The mixture A₁₀B₂ in a three-dimensional trap, with Gaussian forces

Ten bosons A of mass 4 and two bosons B of mass 1 move in ℝ³, each with p²/2m + ½mx² (ħ = ω = 1). A pair at distance r has V = 0.2 exp(−r²) for AA, V = −0.6 exp(−r²) for AB and V = 0.2 exp(−r²) for BB. E is the ground-state energy.

Bounds, including those on the pairs' levels, are rounded outwards (lower ones down, upper ones up). The gap and percentages come from the printed numbers.

The total mass is 40 + 2 = 42. Post's identity makes H − 3/2 a sum of pair terms ½wp² + ½kr² + V, with k = mm′/42 and w = (m + m′)²/(42mm′). Bazley's projection certifies their levels.
pair | number | k | w | √(wk) | first order | level ≥
AA | 45 | 8/21 | 2/21 | 0.19048 | 0.2857 + 0.1089 | 0.3886
AB | 20 | 2/21 | 25/168 | 0.11905 | 0.1786 − 0.1778 | −0.0725
BB | 1 | 1/42 | 2/21 | 0.04762 | 0.0714 + 0.0385 | 0.0982
So E ≥ 1.5 + 45 × 0.3886 − 20 × 0.0725 + 0.0982 = 17.6352.

The internal kinetic energy of A₁₀ and B₂ can be reshared, since any normalized mix of pᵢ − P/N, pⱼ − P′/N′ and two species' relative momentum is conjugate to r, with P and P′ their total momenta. A share s from N bosons of total mass M gives like pairs w = 4s/M, and n unlike pairs √w = Σ√(s(N − 1)²/Mn) + √((M + M′)²/42MM′n). A gives 0.769 (was 20/21) to AA and 0.231 (was 1/21) to AB; B gives 0.993 (was 20/21) to AB and 0.007 (was 1/21) to BB (0.51 s to optimize).
pair | w, rounded down | √(wk) | first order | level ≥
AA | 0.769 × 1/10 ≥ 0.076900 | 0.17116 | 0.2567 + 0.1146 | 0.3650
AB | [√(0.231 × 81/800) + √(0.993 × 1/40) + √(21/800)]² ≥ 0.22326 | 0.1458 | 0.2187 − 0.1490 | 0.0122
BB | 0.007 × 2 ≥ 0.014000 | 0.01826 | 0.0274 + 0.0852 | 0.0661
Now E ≥ 1.5 + 45 × 0.3650 + 20 × 0.0122 + 0.0661 = 18.2351.

From above take exp(−½Σar²), with a = 0.32 for AA, 0.19 for AB and 0.012 for BB. A pair has ⟨r²⟩ = (3/2)R and ⟨exp(−r²)⟩ = (1 + R)^(−3/2), where R is its resistance in a network of conductances a. Modes within A have stiffness 10 × 0.32 + 2 × 0.19 = 3.58 and within B have stiffness 10 × 0.19 + 2 × 0.012 = 1.924. Energies are rounded up.
pair | R | (3/4)a(1/m + 1/m′) | (3/4)kR | ⟨V⟩ | all such pairs
AA | 2/3.58 ≈ 0.55866 | 0.12000 | 0.15962 | 0.10278 | 17.20800
AB | (9/10)/3.58 + (1/2)/1.924 + 1/3.800 ≈ 0.7744 | 0.17813 | 0.05532 | −0.25384 | −0.40780
BB | 2/1.924 ≈ 1.0395 | 0.01800 | 0.01857 | 0.06867 | 0.10524
With the centre of mass, E ≤ 18.4055.

So 18.2351 ≤ E ≤ 18.4055. The gap 0.1704 is 1.7% of the trial state's Σ|⟨V⟩| = 9.77, and resharing closed 78% of Post's. Gaussians of the unrounded widths overshoot the reshared levels by totals of 0.0287 for AA, 0.1100 for AB and 0.0312 for BB, leaving 0.0005 for the trial state's extra kinetic energy and rounding. Repulsion wins, as E is above the free 18.

Changing only AB gives:
V for AB | A's share to AB | Post | reshared | upper
0.6 exp(−r²) | 0.035 | 24.955 | 24.964 | 25.405
−0.3 exp(−r²) | 0.139 | 20.491 | 20.673 | 20.772
−1.2 exp(−r²) | 0.416 | 10.583 | 12.490 | 12.751